Choosing operators to bound an observable: two O–O σ bonds of trioxidane with its O1–O2 and O2–O3 bonds stretched to 1.55 Å

Trioxidane (H₂O₃, SMILES OOO, with its heavy atoms numbered from the left), with its O1–O2 and O2–O3 bonds stretched from 1.39 to 1.55 Å. We keep 4 electrons in 4 atom-centred combinations of RHF/6-31G orbitals, and freeze the other 22. They are 1 = p(O1→O2), 2 = sp(O2→O1), 3 = sp(O2→O3), 4 = p(O3→O2).

Let a_p and b_p remove an up and a down electron from orbital p, and E_pq = a_p†a_q + b_p†b_q. Then H = Σ h_pq E_pq + ½ Σ (pq|rs) (E_pq E_rs − δ_qr E_ps) is defined by these rounded integrals, with h_pq = h_qp and (pq|rs) = (qp|rs) = (rs|pq). Any others are set to zero. That can drop small repulsion integrals. With that and the rounding, this H is only a model of the active space. Energies are in millihartree.
h11 = −1734, h22 = −2300, h33 = −2300, h44 = −1734, h12 = −270, h13 = −23, h14 = −16, h23 = −123, h24 = −23, h34 = −270
(11|11) = 875, (11|22) = 431, (11|33) = 359, (11|44) = 235, (22|22) = 906, (22|33) = 785, (22|44) = 359, (33|33) = 906, (33|44) = 431, (44|44) = 875
(12|12) = 9, (23|23) = 62, (34|34) = 9
(11|12) = −2, (11|13) = −4, (11|14) = −3, (11|23) = 10, (11|24) = 7, (11|34) = −3, (22|13) = 5, (22|23) = 14, (22|24) = 8, (22|34) = −11, (33|12) = −11, (33|13) = 8, (33|23) = 14, (33|24) = 5, (44|12) = −3, (44|13) = 7, (44|14) = −3, (44|23) = 10, (44|24) = −4, (44|34) = −2
(12|23) = 4, (23|34) = 4

E₀ is the lowest energy of this finite-basis H for 4 electrons with total spin 0. ⟨H⟩ is linear in the moments γ_pq = ⟨E_pq⟩ and Γ(pq|rs) = ⟨E_pq E_rs⟩ − δ_qr γ_ps, the spin-free one- and two-electron reduced density matrices (RDMs). As H is real, we can take the state to be real, with γ_pq = γ_qp and Γ(pq|rs) = Γ(rs|pq) = Γ(qp|sr). Minimizing ⟨H⟩ over all values of the moments that meet a chosen set of necessary conditions is a semidefinite program, and gives a lower bound (the variational 2-RDM method, or bootstrap).

Our operators are the excitations E_pq, the triplet excitations M_pq = √6 b_p†a_q, the singlet pairs S_pq = b_q a_p + b_p a_q, the triplet pairs T_pq = √6 a_q a_p, the hole pairs S† and T†, and c_p = √2 a_p and c†. The square roots only clear fractions. Averaging a state over all directions of its spin leaves γ and Γ unchanged, so we always do so, for trial states too. Then γ and Γ determine the averages of our operators' products. Normal ordering gives
⟨E_pq†E_rs⟩ = δ_pr γ_qs + Γ(qp|rs)
⟨M_pq†M_rs⟩ = 3δ_pr γ_qs − Γ(qp|rs) − 2Γ(qs|rp)
⟨S_pq†S_rs⟩ = Γ(pr|qs) + Γ(ps|qr)
⟨T_pq†T_rs⟩ = Γ(pr|qs) − Γ(ps|qr)
For holes, add 2δ_pq w_rs + 2δ_rs w_pq − δ_ps w_rq − δ_rq w_ps to each Γ(pq|rs), where w = δ − γ.

The N-representability conditions that we impose are:
- Sum rules, two for the number of electrons and one for the total spin: Σ γ_pp = 4, Σ_r Γ(pq|rr) = 3γ_pq and Σ_r Γ(pr|rq) = 0.
- Box bounds: 0 ≤ γ_pp ≤ 2, 0 ≤ Γ(pp|qq) ≤ 4, and any other γ is within ±1 and Γ within ±2.
- ⟨A†A⟩ ≥ 0 for each single operator A above.
- The square O†O has ⟨O†O⟩ ≥ 0 for every real combination O of the operators in a chosen basis, so that their moment matrix ⟨A†B⟩ is positive semidefinite. It has a block for each type of operator, and the constant 1 counts as type E. Complete blocks give the P (S, T), Q (S†, T†) and G (E, M) conditions.

This H is small enough to diagonalize, so we do that first. To make a trial state, we take the main kets of the exact lowest state, and optimize and round their amplitudes. This trial state, which we don't normalize, gives an upper bound. In its kets, pq creates the singlet pair a_p†b_q† + a_q†b_p†, and pp creates a_p†b_p†.
ψ = 50|12 34⟩ + 34|12 33⟩ + 34|22 34⟩ + 31|11 34⟩ + 31|12 44⟩ + 26|11 33⟩ + 26|22 44⟩ + 21|22 33⟩ + 17|11 44⟩ − 5|14 22⟩ − 5|14 33⟩ − 3|13 22⟩ + 3|14 23⟩ − 3|24 33⟩ + 2|11 24⟩ + 2|13 44⟩
Its energy is U ≈ −6262.293, and its correlation energy, counted from the determinant of its most occupied natural orbitals, is 94. The orbitals hold 0.97, 1.03, 1.03 and 0.97 electrons. By the gap we mean U minus the lower bound, and by a gain or loss a rise or fall of the lower bound. We also solve with complete blocks beforehand, and use that bound and E₀ to judge our progress and decide when to stop.

We want to bound X = γ11 in the lowest state with this number and spin. It is the number of electrons in orbital 1, and is 0.973 in ψ. That lowest state has ⟨H⟩ ≤ U, so we add that to the conditions, and find the least and the greatest X that they allow. We start from 41 operators, add 2 by a greedy search for the energy's bound, and drop 12 that add little to it. That gives this basis:
Complete blocks: c, c†
Block E: all but E11, E14, E24, E31, E32, E41 and E42
Block M: M11, M12, M21, M33, M34, M43
Block S: S12, S22, S33, S34
Block S†: S12†, S22†, S33†

We first find the interval that complete blocks allow, so that we can stop if ours gets nearly as narrow. At each step we look for single operators or groups of up to three that would rule out the solution at either end, and shortlist them by cheap estimates that use ψ. We try each candidate by solving for both ends again, and keep the one that narrows the interval most per operator. Those that we show or work through are picked afterwards: the winner, the best for each end and for the energy, and a sample that favours the better ones. We give each with the lowest eigenvalue that its block would have at each end's solution, and with what it would gain for the energy's own lower bound. The ends are rounded outwards, and their rises and falls follow from the rounded ends. Choices are made before rounding, and ties or very near ties are broken arbitrarily. Gains, losses and computed bounds follow from the rounded gaps, so a very small gain or loss shows as zero. Moments, matrix entries, weights and other diagnostics are each rounded from unrounded values, so they can disagree in the last digits, or show as zero when small. Numbers are computed in floating point unless they are called proved. Proved bounds are also rounded outwards, and the proof rounds U up. By the minimizer we mean the optimal moments, taken near their analytic centre if they aren't unique.

Step 1. Now 0.539 ≤ X ≤ 1.417, and the gap is 120.2. We try 22 candidates, and show 7.
The solution with the greatest X has Γ(22|24) = −2 (0.02 in ψ; coefficient 16 in ⟨H⟩, counting every term with this moment), Γ(24|44) = 2 (0.01 in ψ; coefficient −8 in ⟨H⟩), γ22 = 0.61, γ24 = 0.12, γ44 = 0.84, Γ(22|22) = 0.07, Γ(22|44) = 0.56, Γ(24|42) = −0.18 and Γ(44|44) = 0.16. For O = E42 + 0.7 E22 − 0.7 E44,
⟨O†O⟩ = [γ22 + Γ(24|42)] + 0.49[γ22 + Γ(22|22)] + 0.49[γ44 + Γ(44|44)] + 1.4Γ(22|24) − 1.4[γ24 + Γ(24|44)] − 0.98Γ(22|44) = 0.43 + 0.33 + 0.49 − 2.80 − 2.97 − 0.55 = −5.07, against 0.86 in ψ.
add | eigenvalue at the least X | at the greatest | rise of the least X | fall of the greatest | gain for the energy
E14 | −2.0 | −2.1 | 0.031 | 0.029 | 15.5
E24 | −3.8 | −3.5 | 0.145 | 0.139 | 64.3
E42 | −3.4 | −3.9 | 0.132 | 0.139 | 63.5
M14 | −5.3 | −5.5 | 0.017 | 0.016 | 9.7
M22, M42 | −7.8 | −8.2 | 0.158 | 0.135 | 66.5
M24, M42, M44 | −10 | −10 | 0.163 | 0.151 | 71.6
S14, S24, S44 | −6.1 | −6.5 | 0.137 | 0.125 | 59.9
We keep E24, which moves an electron from p(O3→O2) to sp(O2→O1).

Step 2. Now 0.684 ≤ X ≤ 1.278, and the gap is 55.9. We try 22 candidates, and show 6.
The solution with the least X has Γ(13|43) = 0.45 (0.00 in ψ; coefficient 0 in ⟨H⟩) and Γ(12|41) = −0.85 (−0.09 in ψ; coefficient 0 in ⟨H⟩). For A = S14†, B = S33† and C = S12†,
⟨A†A⟩ = 2 − γ11 − γ44 + Γ(11|44) + Γ(14|41) = 0.53
⟨A†B⟩ = 2Γ(13|43) = 0.89, ⟨B†B⟩ = 4 − 4γ33 + 2Γ(33|33) = 0.65
⟨A†C⟩ = −γ24 + Γ(11|24) + Γ(12|41) = −0.91, ⟨B†C⟩ = 2Γ(13|23) = −0.03, ⟨C†C⟩ = 2 − γ11 − γ22 + Γ(11|22) + Γ(12|21) = 1.20
So O = A − 0.7B + 0.5C has ⟨O†O⟩ = −1.0, against 1.0 in ψ.
add | at the least | at the greatest | rise | fall | energy
E14 | −1.2 | −0.60 | 0.029 | 0.012 | 7.9
E32 | −0.26 | −0.39 | 0.063 | 0.061 | 22.0
E32, E42 | −0.76 | −0.69 | 0.096 | 0.112 | 33.4
M31 | −1.9 | −0.80 | 0.034 | 0.022 | 11.7
S14† | −0.73 | −0.41 | 0.008 | 0.002 | 1.8
T12†, T13† | −0.46 | −0.42 | 0.028 | 0.020 | 9.9
We keep E32, which moves an electron from sp(O2→O1) to sp(O2→O3).

Step 3. Now 0.747 ≤ X ≤ 1.217, and the gap is 33.9. We try 25 candidates, and show 8.
The solution with the least X has Γ(24|43) = −0.39 (−0.04 in ψ; coefficient 0 in ⟨H⟩) and Γ(24|44) = 0.26 (0.01 in ψ; coefficient −8 in ⟨H⟩). For A = E42, B = E32, C = E44 and D = E43,
⟨A†A⟩ = γ22 + Γ(24|42) = 0.66
⟨A†B⟩ = Γ(23|42) = −0.60, ⟨B†B⟩ = γ22 + Γ(23|32) = 0.56
⟨A†C⟩ = γ24 + Γ(24|44) = 0.34, ⟨B†C⟩ = Γ(23|44) = 0.19, ⟨C†C⟩ = γ44 + Γ(44|44) = 1.35
⟨A†D⟩ = γ23 + Γ(24|43) = −0.19, ⟨B†D⟩ = Γ(23|43) = 0.04, ⟨C†D⟩ = γ34 + Γ(34|44) = 1.37, ⟨D†D⟩ = γ33 + Γ(34|43) = 1.66
So O = A + 0.9B − 0.9C + 0.7D has ⟨O†O⟩ = −0.92, against 0.21 in ψ.
add | at the least | at the greatest | rise | fall | energy
E31 | −0.39 | −0.34 | 0.028 | 0.046 | 9.5
E42 | −0.44 | −0.50 | 0.033 | 0.051 | 11.4
M13 | −0.31 | −0.41 | 0.014 | 0.036 | 5.8
S14 | −0.49 | −0.23 | 0.005 | 0.008 | 1.0
S11† | −0.0094 | −0.035 | 0.000 | 0.007 | 0.2
S13† | −0.075 | −0.026 | 0.006 | 0.001 | 0.7
S23† | −0.17 | −0.12 | 0.030 | 0.024 | 8.9
T12†, T13†, T23† | −0.25 | −0.19 | 0.008 | 0.014 | 3.6
We keep E42, which moves an electron from sp(O2→O1) to p(O3→O2).

Step 4. Now 0.780 ≤ X ≤ 1.166, and the gap is 22.46. We try 23 candidates, and show 5.
The solution with the least X has Γ(14|43) = −0.45 (−0.09 in ψ; coefficient 0 in ⟨H⟩) and Γ(14|44) = 0.11 (−0.03 in ψ; coefficient −6 in ⟨H⟩). For A = E41, B = E43 and C = E44,
⟨A†A⟩ = γ11 + Γ(14|41) = 0.36
⟨A†B⟩ = γ13 + Γ(14|43) = −0.45, ⟨B†B⟩ = γ33 + Γ(34|43) = 1.68
⟨A†C⟩ = γ14 + Γ(14|44) = 0.11, ⟨B†C⟩ = γ34 + Γ(34|44) = 1.37, ⟨C†C⟩ = γ44 + Γ(44|44) = 1.33
So O = A + 0.9B − 0.9C has ⟨O†O⟩ = −0.43, against 0.67 in ψ.
add | at the least | at the greatest | rise | fall | energy
E14 | −0.29 | −0.31 | 0.021 | 0.024 | 5.55
E41 | −0.42 | −0.32 | 0.026 | 0.021 | 5.83
M13 | −0.22 | −0.14 | 0.005 | 0.012 | 1.55
M31, M42, M44 | −1.0 | −0.59 | 0.025 | 0.017 | 5.07
S23† | −0.068 | −0.037 | 0.009 | 0.003 | 1.74
We keep E41, which moves an electron from p(O1→O2) to p(O3→O2).

Step 5. Now 0.806 ≤ X ≤ 1.145, and the gap is 16.63. We try 24 candidates, and show 8.
The solution with the least X has γ33 = 1.002 (1.027 in ψ) and Γ(33|44) = 0.718 (0.686 in ψ). For A = M33, B = M44 and C = M43,
⟨A†A⟩ = 3γ33 − 3Γ(33|33) = 2.0368
⟨A†B⟩ = −Γ(33|44) − 2Γ(34|43) = −2.0631, ⟨B†B⟩ = 3γ44 − 3Γ(44|44) = 2.102
⟨A†C⟩ = −3Γ(33|34) = −1.3299, ⟨B†C⟩ = 3γ34 − 3Γ(34|44) = 1.320, ⟨C†C⟩ = 3γ33 − 2Γ(33|44) − Γ(34|43) = 0.898
So O = A + 0.67B + 0.5C has ⟨O†O⟩ = −0.0052, against 0.027 in ψ.
add | at the least | at the greatest | rise | fall | energy
E14 | −0.13 | −0.19 | 0.016 | 0.019 | 3.28
E31 | −0.15 | −0.12 | 0.012 | 0.015 | 2.62
M22 | −0.045 | −0.055 | 0.014 | 0.016 | 2.68
M44 | −0.024 | −0.038 | 0.014 | 0.016 | 2.68
S23 | −0.079 | −0.084 | 0.008 | 0.014 | 1.71
S24 | −0.066 | −0.11 | 0.005 | 0.012 | 1.37
S44 | −0.054 | −0.11 | 0.002 | 0.005 | 0.40
S23† | −0.074 | −0.061 | 0.009 | 0.005 | 1.16
We keep E14, which moves an electron from p(O3→O2) to p(O1→O2).

Step 6. Now 0.822 ≤ X ≤ 1.126, and the gap is 13.35. We try 24 candidates, and show 7.
The solution with the greatest X has γ22 = 0.89 (1.03 in ψ). For A = M22, B = M12 and C = M21,
⟨A†A⟩ = 3γ22 − 3Γ(22|22) = 1.950
⟨A†B⟩ = −3Γ(12|22) = −1.132, ⟨B†B⟩ = 3γ22 − 2Γ(11|22) − Γ(12|21) = 0.65
⟨A†C⟩ = 3γ12 − 3Γ(12|22) = 1.612, ⟨B†C⟩ = −3Γ(12|12) = −0.867, ⟨C†C⟩ = 3γ11 − 2Γ(11|22) − Γ(12|21) = 1.36
So O = A + 0.9B − 0.6C has ⟨O†O⟩ = −0.070, against 0.017 in ψ.
add | at the least | at the greatest | rise | fall | energy
E31 | −0.14 | −0.13 | 0.012 | 0.015 | 2.11
M22 | −0.046 | −0.043 | 0.015 | 0.015 | 2.57
M31 | −0.20 | −0.10 | 0.007 | 0.002 | 0.65
M42 | −0.061 | −0.041 | 0.005 | 0.001 | 0.45
S14†, S34† | −0.16 | −0.12 | 0.012 | 0.008 | 1.71
T12, T34 | −0.061 | −0.084 | 0.005 | 0.009 | 0.98
T14†, T34† | −0.046 | −0.021 | 0.006 | 0.001 | 0.40
We keep M22, which flips the spin in sp(O2→O1).

Step 7. Now 0.837 ≤ X ≤ 1.111, and the gap is 10.78. We try 25 candidates, and show 5.
The solution with the greatest X has Γ(22|22) = 0.24 (0.35 in ψ) and Γ(23|23) = −0.08 (0.00 in ψ; coefficient 62 in ⟨H⟩). For A = S22, B = S12, C = S23 and D = S33,
⟨A†A⟩ = 2Γ(22|22) = 0.472
⟨A†B⟩ = 2Γ(12|22) = 0.761, ⟨B†B⟩ = Γ(11|22) + Γ(12|21) = 1.35
⟨A†C⟩ = 2Γ(22|23) = 0.135, ⟨B†C⟩ = Γ(12|23) + Γ(13|22) = −0.01, ⟨C†C⟩ = Γ(22|33) + Γ(23|32) = 0.40
⟨A†D⟩ = 2Γ(23|23) = −0.15, ⟨B†D⟩ = 2Γ(13|23) = 0.05, ⟨C†D⟩ = 2Γ(23|33) = 0.15, ⟨D†D⟩ = 2Γ(33|33) = 0.75
So O = A − 0.6B − 0.4C + 0.3D has ⟨O†O⟩ = −0.081, against 0.10 in ψ.
add | at the least | at the greatest | rise | fall | energy
M13 | −0.12 | −0.21 | 0.002 | 0.004 | 0.37
M24 | −0.014 | −0.050 | 0.004 | 0.005 | 0.80
S23 | −0.055 | −0.057 | 0.011 | 0.016 | 2.06
S23† | −0.044 | −0.034 | 0.010 | 0.007 | 1.40
S34† | −0.065 | −0.053 | 0.012 | 0.008 | 1.40
We keep S23, which takes a singlet pair from sp(O2→O1) and sp(O2→O3).

Step 8. Now 0.848 ≤ X ≤ 1.095, and the gap is 8.72. We try 25 candidates, and show 8.
The solution with the greatest X has Γ(12|22) = 0.39 (0.48 in ψ; coefficient 0 in ⟨H⟩) and γ22 = 0.92 (1.03 in ψ). For A = M21, B = M22 and C = M13,
⟨A†A⟩ = 3γ11 − 2Γ(11|22) − Γ(12|21) = 1.243
⟨A†B⟩ = 3γ12 − 3Γ(12|22) = 1.566, ⟨B†B⟩ = 3γ22 − 3Γ(22|22) = 2.00
⟨A†C⟩ = −3Γ(12|13) = 0.18, ⟨B†C⟩ = −2Γ(12|23) − Γ(13|22) = −0.20, ⟨C†C⟩ = 3γ33 − 2Γ(11|33) − Γ(13|31) = 1.31
So O = A − 0.8B − 0.2C has ⟨O†O⟩ = −0.066, against 0.11 in ψ.
add | at the least | at the greatest | rise | fall | energy
E31 | −0.089 | −0.081 | 0.008 | 0.007 | 0.93
M13 | −0.014 | −0.094 | 0.001 | 0.001 | 0.06
M24 | −0.019 | −0.055 | 0.005 | 0.010 | 1.05
S14 | −0.078 | −0.025 | 0.001 | 0.000 | 0.13
S23† | −0.029 | −0.020 | 0.006 | 0.005 | 0.77
S23†, S34† | −0.10 | −0.087 | 0.020 | 0.016 | 2.18
S34† | −0.074 | −0.057 | 0.010 | 0.006 | 1.01
T12, T13 | −0.019 | −0.012 | 0.004 | 0.000 | 0.16
We keep S23† and S34†.

Step 9. Now 0.868 ≤ X ≤ 1.079, and the gap is 6.54. We try 22 candidates, and show 11.
The solution with the greatest X has Γ(44|44) = 0.263 (0.288 in ψ), Γ(24|24) = 0.034 (0.00 in ψ; coefficient 0 in ⟨H⟩), Γ(22|22) = 0.25, Γ(23|24) = −0.019, Γ(33|44) = 0.679, Γ(34|43) = 0.679 and Γ(34|44) = 0.4237. For O = S44 − 0.6 S34 − 0.2 S22,
⟨O†O⟩ = 2Γ(44|44) + 0.36[Γ(33|44) + Γ(34|43)] + 0.08Γ(22|22) − 2.4Γ(34|44) − 0.8Γ(24|24) + 0.48Γ(23|24) = 0.5260 + 0.4889 + 0.0200 − 1.0169 − 0.0272 − 0.0091 = −0.0183, against 0.037 in ψ.
add | at the least | at the greatest | rise | fall | energy
M23 | −0.0079 | −0.032 | 0.001 | 0.002 | 0.19
M24 | −0.0044 | −0.023 | 0.001 | 0.005 | 0.43
M31 | −0.030 | −0.019 | 0.002 | 0.000 | 0.06
M41 | −0.018 | −0.013 | 0.003 | 0.000 | 0.14
M41, M42 | −0.12 | −0.10 | 0.004 | 0.000 | 0.26
S13 | −0.031 | −0.0069 | 0.000 | 0.000 | 0.04
S14 | −0.049 | −0.057 | 0.001 | 0.000 | 0.07
S24 | −0.0038 | −0.016 | 0.000 | 0.000 | 0.01
S44 | −0.10 | −0.089 | 0.004 | 0.004 | 0.54
S44† | −0.079 | −0.075 | 0.004 | 0.002 | 0.39
T12†, T34† | −0.080 | −0.070 | 0.008 | 0.004 | 0.80
We keep S44, which takes a singlet pair from p(O3→O2).

Step 10. Now 0.872 ≤ X ≤ 1.075, and the gap is 6.00. We try 25 candidates, and show 6.
The solution with the greatest X has Γ(33|44) = 0.679 (0.686 in ψ), Γ(34|43) = 0.679 (0.672 in ψ; coefficient 9 in ⟨H⟩), Γ(14|43) = −0.119 (−0.089 in ψ; coefficient 0 in ⟨H⟩), Γ(11|44) = 0.98, Γ(13|44) = 0.03 and Γ(14|41) = −0.55. For O = T34 − 0.1 T14,
⟨O†O⟩ = [Γ(33|44) − Γ(34|43)] + 0.01[Γ(11|44) − Γ(14|41)] − 0.2[Γ(13|44) − Γ(14|43)] = 0.0000 + 0.0153 − 0.0298 = −0.0145, against 0.0082 in ψ.
add | at the least | at the greatest | rise | fall | energy
E31 | −0.036 | −0.046 | 0.004 | 0.004 | 0.49
M24 | −0.013 | −0.030 | 0.001 | 0.006 | 0.38
S11 | −0.048 | −0.12 | 0.002 | 0.001 | 0.14
S11† | −0.029 | −0.036 | 0.000 | 0.001 | 0.01
T12, T34 | −0.063 | −0.020 | 0.005 | 0.001 | 0.37
T14, T34 | −0.0059 | −0.015 | 0.000 | 0.002 | 0.08
We keep E31, which moves an electron from p(O1→O2) to sp(O2→O3).

Step 11. Now 0.876 ≤ X ≤ 1.071, and the gap is 5.51. We try 23 candidates, and show 9.
The solution with the greatest X has Γ(11|12) = 0.51 (0.44 in ψ; coefficient −4 in ⟨H⟩) and Γ(13|13) = 0.04 (0.00 in ψ; coefficient 0 in ⟨H⟩). For A = S11, B = S33, C = S12 and D = S34,
⟨A†A⟩ = 2Γ(11|11) = 0.78
⟨A†B⟩ = 2Γ(13|13) = 0.082, ⟨B†B⟩ = 2Γ(33|33) = 0.73
⟨A†C⟩ = 2Γ(11|12) = 1.01, ⟨B†C⟩ = 2Γ(13|23) = 0.03, ⟨C†C⟩ = Γ(11|22) + Γ(12|21) = 1.36
⟨A†D⟩ = 2Γ(13|14) = −0.03, ⟨B†D⟩ = 2Γ(33|34) = 0.99, ⟨C†D⟩ = Γ(13|24) + Γ(14|23) = 0.08, ⟨D†D⟩ = Γ(33|44) + Γ(34|43) = 1.36
So O = A − B − 0.7C + 0.7D has ⟨O†O⟩ = −0.20, against 0.029 in ψ.
add | at the least | at the greatest | rise | fall | energy
M24 | −0.016 | −0.033 | 0.001 | 0.004 | 0.25
M31 | −0.032 | −0.013 | 0.006 | 0.002 | 0.35
M41 | −0.027 | −0.0056 | 0.003 | 0.000 | 0.13
S11 | −0.10 | −0.089 | 0.006 | 0.006 | 0.61
S13 | −0.013 | −0.0079 | 0.000 | 0.001 | 0.07
S14 | −0.041 | −0.030 | 0.001 | 0.002 | 0.13
S24 | −0.032 | −0.021 | 0.000 | 0.001 | 0.10
S13† | −0.012 | −0.012 | 0.000 | 0.001 | 0.05
T12†, T34† | −0.048 | −0.048 | 0.007 | 0.007 | 0.71
We keep S11, which takes a singlet pair from p(O1→O2).

Step 12. Now 0.882 ≤ X ≤ 1.065, and the gap is 4.90. We try 22 candidates, and show 9.
The solution with the greatest X has Γ(11|11) = 0.38 (0.29 in ψ) and γ22 = 0.94 (1.03 in ψ). For A = M11, B = M22 and C = M23,
⟨A†A⟩ = 3γ11 − 3Γ(11|11) = 2.043
⟨A†B⟩ = −Γ(11|22) − 2Γ(12|21) = −2.0351, ⟨B†B⟩ = 3γ22 − 3Γ(22|22) = 2.033
⟨A†C⟩ = −Γ(11|23) − 2Γ(12|31) = 0.043, ⟨B†C⟩ = 3γ23 − 3Γ(22|23) = 0.137, ⟨C†C⟩ = 3γ33 − 2Γ(22|33) − Γ(23|32) = 1.78
So O = A + B − 0.1C has ⟨O†O⟩ = −0.012, against 0.026 in ψ.
add | at the least | at the greatest | rise | fall | energy
M13, M14, M24 | −0.083 | −0.084 | 0.003 | 0.006 | 0.45
M14, M24 | −0.062 | −0.066 | 0.003 | 0.005 | 0.33
M23 | −0.0056 | −0.017 | 0.002 | 0.004 | 0.29
M24 | −0.0089 | −0.025 | 0.001 | 0.003 | 0.19
M32 | −0.012 | −0.0039 | 0.004 | 0.001 | 0.29
M41 | −0.0092 | −0.0033 | 0.002 | 0.000 | 0.12
M42 | −0.019 | −0.0075 | 0.001 | 0.000 | 0.13
S11†, S24† | −0.031 | −0.050 | 0.001 | 0.001 | 0.11
S14† | −0.019 | −0.017 | 0.000 | 0.000 | 0.07
We keep M23, which moves an electron from sp(O2→O3) to sp(O2→O1) and flips its spin.

Step 13. Now 0.884 ≤ X ≤ 1.061, and the gap is 4.61. We try 23 candidates, and show 7.
The solution with the greatest X has Γ(33|44) = 0.679 (0.686 in ψ) and Γ(34|43) = 0.677 (0.672 in ψ; coefficient 9 in ⟨H⟩). For A = T34 and B = T24,
⟨A†A⟩ = Γ(33|44) − Γ(34|43) = 0.0021
⟨A†B⟩ = Γ(23|44) − Γ(24|43) = 0.113, ⟨B†B⟩ = Γ(22|44) − Γ(24|42) = 1.34
So O = A − 0.1B has ⟨O†O⟩ = −0.0071, against 0.0061 in ψ.
add | at the least | at the greatest | rise | fall | energy
M31 | −0.022 | −0.0070 | 0.004 | 0.001 | 0.22
M31, M41, M42 | −0.047 | −0.056 | 0.007 | 0.005 | 0.53
M32 | −0.020 | −0.0036 | 0.003 | 0.001 | 0.25
M41, M42 | −0.038 | −0.037 | 0.004 | 0.004 | 0.38
S11† | −0.0028 | −0.00078 | 0.000 | 0.000 | 0.00
S44† | −0.0059 | −0.0033 | 0.000 | 0.000 | 0.01
T24, T34 | −0.0051 | −0.0073 | 0.000 | 0.002 | 0.06
We keep M31, which moves an electron from p(O1→O2) to sp(O2→O3) and flips its spin.

Step 14. Now 0.888 ≤ X ≤ 1.060, and the gap is 4.39. We try 20 candidates, and show 10.
The solution with the greatest X has γ44 = 0.952 (0.973 in ψ) and γ14 = −0.083 (−0.058 in ψ; coefficient −32 in ⟨H⟩). For A = M34, B = M33, C = M31 and D = M41,
⟨A†A⟩ = 3γ44 − 2Γ(33|44) − Γ(34|43) = 0.820
⟨A†B⟩ = 3γ34 − 3Γ(33|34) = 1.2822, ⟨B†B⟩ = 3γ33 − 3Γ(33|33) = 2.037
⟨A†C⟩ = 3γ14 − Γ(13|34) − 2Γ(14|33) = −0.111, ⟨B†C⟩ = 3γ13 − 3Γ(13|33) = −0.079, ⟨C†C⟩ = 3γ11 − 2Γ(11|33) − Γ(13|31) = 1.395
⟨A†D⟩ = −3Γ(14|34) = −0.008, ⟨B†D⟩ = −2Γ(13|34) − Γ(14|33) = 0.027, ⟨C†D⟩ = −2Γ(11|34) − Γ(13|41) = −1.453, ⟨D†D⟩ = 3γ11 − 2Γ(11|44) − Γ(14|41) = 1.79
So O = A − 0.6B + 0.4C + 0.3D has ⟨O†O⟩ = −0.015, against 0.048 in ψ.
add | at the least | at the greatest | rise | fall | energy
M14 | −0.010 | −0.015 | 0.001 | 0.002 | 0.15
M24 | −0.010 | −0.0060 | 0.000 | 0.001 | 0.03
M41 | −0.034 | −0.034 | 0.002 | 0.003 | 0.25
M42 | −0.0036 | −0.0027 | 0.001 | 0.001 | 0.09
S13 | −0.015 | −0.028 | 0.001 | 0.002 | 0.15
S14 | −0.015 | −0.010 | 0.001 | 0.001 | 0.08
S24 | −0.0019 | −0.0039 | 0.000 | 0.001 | 0.02
S11† | −0.00084 | −0.0074 | 0.000 | 0.001 | 0.03
S14† | −0.0088 | −0.0052 | 0.001 | 0.001 | 0.07
T24, T34 | 0.0030 | −0.0054 | 0.000 | 0.002 | 0.02
We keep M41, which moves an electron from p(O1→O2) to p(O3→O2) and flips its spin.

Step 15. Now 0.890 ≤ X ≤ 1.057, and the gap is 4.14. We try 18 candidates, and show 8.
The solution with the greatest X has Γ(44|44) = 0.270 (0.288 in ψ) and Γ(22|33) = 0.94 (1.02 in ψ). For A = S44, B = S34, C = S23 and D = S13,
⟨A†A⟩ = 2Γ(44|44) = 0.5408
⟨A†B⟩ = 2Γ(34|44) = 0.8534, ⟨B†B⟩ = Γ(33|44) + Γ(34|43) = 1.357
⟨A†C⟩ = 2Γ(24|34) = −0.0022, ⟨B†C⟩ = Γ(23|34) + Γ(24|33) = 0.043, ⟨C†C⟩ = Γ(22|33) + Γ(23|32) = 0.401
⟨A†D⟩ = 2Γ(14|34) = −0.0403, ⟨B†D⟩ = Γ(13|34) + Γ(14|33) = −0.056, ⟨C†D⟩ = Γ(12|33) + Γ(13|32) = 0.477, ⟨D†D⟩ = Γ(11|33) + Γ(13|31) = 0.642
So O = A − 0.66B + 0.5C − 0.4D has ⟨O†O⟩ = −0.010, against 0.019 in ψ.
add | at the least | at the greatest | rise | fall | energy
M13 | −0.0043 | −0.0048 | 0.001 | 0.001 | 0.11
M32, M42 | −0.030 | −0.034 | 0.002 | 0.002 | 0.18
M42 | −0.015 | −0.019 | 0.001 | 0.001 | 0.06
S13 | −0.0057 | −0.0087 | 0.000 | 0.001 | 0.04
S11† | −0.0040 | −0.0072 | 0.000 | 0.000 | 0.01
S11†, S44† | −0.016 | −0.029 | 0.000 | 0.001 | 0.05
S14† | −0.0040 | −0.0012 | 0.000 | 0.000 | 0.02
S44† | −0.0023 | −0.014 | 0.000 | 0.001 | 0.03
We keep M13, which moves an electron from sp(O2→O3) to p(O1→O2) and flips its spin.

We have added 16 operators. We stop here to keep the program small. A greedy search for the energy's bound, in which we allow larger groups, would have added E14, E24, E31, E32, E41, E42, M22, M23, M24, M32, M41, S11, S23, S23†, S34† and S44† instead.
basis | least X | greatest X | energy's gap
chosen for X | 0.891 | 1.056 | 4.03
chosen for the energy | 0.889 | 1.058 | 4.19
complete | 0.902 | 1.045 | 3.02

For a proof, we bound H + fX from below with our basis, where 1/|f| is about the multiplier of the energy condition at each end. The certificates, rounded to rational numbers and verified in exact arithmetic, prove that in every state with this number and spin:
⟨H⟩ + 98X ≥ −6174.94, so ⟨H⟩ ≤ −6262.29 gives X ≥ 0.891.
⟨H⟩ − 98X ≥ −6365.73, so ⟨H⟩ ≤ −6262.29 gives X ≤ 1.056.
So we have proved 0.891 ≤ X ≤ 1.056 in the lowest state of this H with this number and spin. The exact state from our earlier diagonalization has X ≈ 0.973.